Ground-state energy of a 2:1 mixture of vortices with Z = 1 and 2 in 2 dimensions

Classical vortices of the species P and Q, with charges Z = 1 and 2, fill a plane in the proportions 2:1. The pair energy is −Z_i Z_j ln r. A rigid background of charge density −1 neutralizes them, so a formula unit takes the area 4. Bound E₀, the infimum of the energy per formula unit P₂Q over all periodic arrangements, with any cell.

Bounds are rounded outwards (lower ones down, upper ones up). Gaps and other differences come from the printed bounds.

Spread each charge over a disc of radius a. That can only lower the repulsions, and the smeared system's field energy is nonnegative. Undoing the self-energy and the change in the background's attraction leaves (Z²/2)(ln a − 1/4) − πZa²/4 per particle (Onsager, Lieb and Narnhofer). With one radius for all, the best area is ΣZ²/ΣZ = 6/4, so a = 0.6910 and E₀ ≥ −3.3589 (bounds use the unrounded a). It's better to let each cover just the background that it neutralizes, which gives Z²(½ ln a − 3/8):
species | a | bound per particle | number
P | 0.56419 | −0.6611825 | 2
Q | 0.79788 | −1.9515828 | 1
The sum is E₀ ≥ −3.27395.

Neutral crystals can coexist as thick slabs, and their energies add. The table gives Ewald energies per particle. It has the pure crystals and the best compounds tried (overall or for this composition), whose free parameters are tuned within a range.
formula | structure type | if unmixed | change | value, at most
P | triangular | – | – | −0.6605587
Q | triangular | – | – | −1.9490876
PQ₂ | double rows (b/a = 4.14) | −1.5195780 | 0.0049 | −1.5146460
P₂Q | double rows (b/a = 2.8) | −1.0900683 | 0.0040 | −1.0860565
P₂Q | centred honeycomb | −1.0900683 | 0.0043 | −1.0857253
P₂Q | snub square | −1.0900683 | 0.050 | −1.0401747
P₄Q | squares in squares | −0.9182645 | 0.0016 | −0.9167089
The lowest combination with the right composition is 2 P + Q, with E ≤ −3.270205. This state is 0.003745 above the better smearing bound. Overlaps account (from unrounded values) for 4.2% (P–P) and 8.4% (Q–Q), and field energy for the rest.

More generally, replace each pair energy by a smooth h_ij(r) that is no larger. If the matrix of Fourier transforms ĥ_ij(k) is positive semidefinite, the sum of h over all pairs and self-pairs is a sum of squares over k, so keeping k = 0 alone gives E₀ ≥ [Σ n_i n_j ∫(h_ij − v_ij)/4 − Σ n_i h_ii(0)]/2, where n = 2, 1 and v_ij is the true pair energy. A semidefinite program takes h_ij as a Gaussian-smoothed pair energy plus a polynomial in r² times a Gaussian, and interval arithmetic verifies it. Its dual is the relaxed optimum, a set of neighbour shells (uncertified, and counted only above 0.02 neighbours) that no crystal need have. The uniform discs aren't among these functions, which is why a low degree can do worse. The table has the nearest shell of each kind of pair. Gaps are relative to ΣZ² = 6, the coupling of a formula unit.
method | P around P | Q around P | Q around Q | lower bound | gap | seconds (per Gaussian width)
one radius | – | – | – | −3.3589 | 1.5% | –
own radii | – | – | – | −3.27395 | 0.062% | –
degree 3 | 4.21 at 1.12 | 2.34 at 1.33 | 2.85 at 1.54 | −3.2856 | 0.26% | 0.1
degree 7 | 2.99 at 1.07 | 2.55 at 1.30 | 2.15 at 1.55 | −3.27202 | 0.030% | 0.2
degree 15 | 2.82 at 1.07 | 2.67 at 1.30 | 1.74 at 1.53 | −3.270891 | 0.011% | 0.5
degree 25 | 2.84 at 1.07 | 2.65 at 1.30 | 1.77 at 1.53 | −3.270865 | 0.011% | 1.0
So −3.270865 ≤ E₀ ≤ −3.270205. For comparison, P has 6 P around P at 1.07; Q has 6 Q around Q at 1.52.

Do the species mix? For one species with Z = 1 at density 1, the same method proves an energy ε of at least −0.6605588 per particle. By scaling, a fully separated state, whatever its crystals, has E ≥ Σ n Z²(ε + ¼ ln Z) ≥ −3.270206, and the pure crystals above give E ≤ −3.270205. No trial state here is below −3.270206, so the bounds only show that mixing saves at most 0.00066 per formula unit.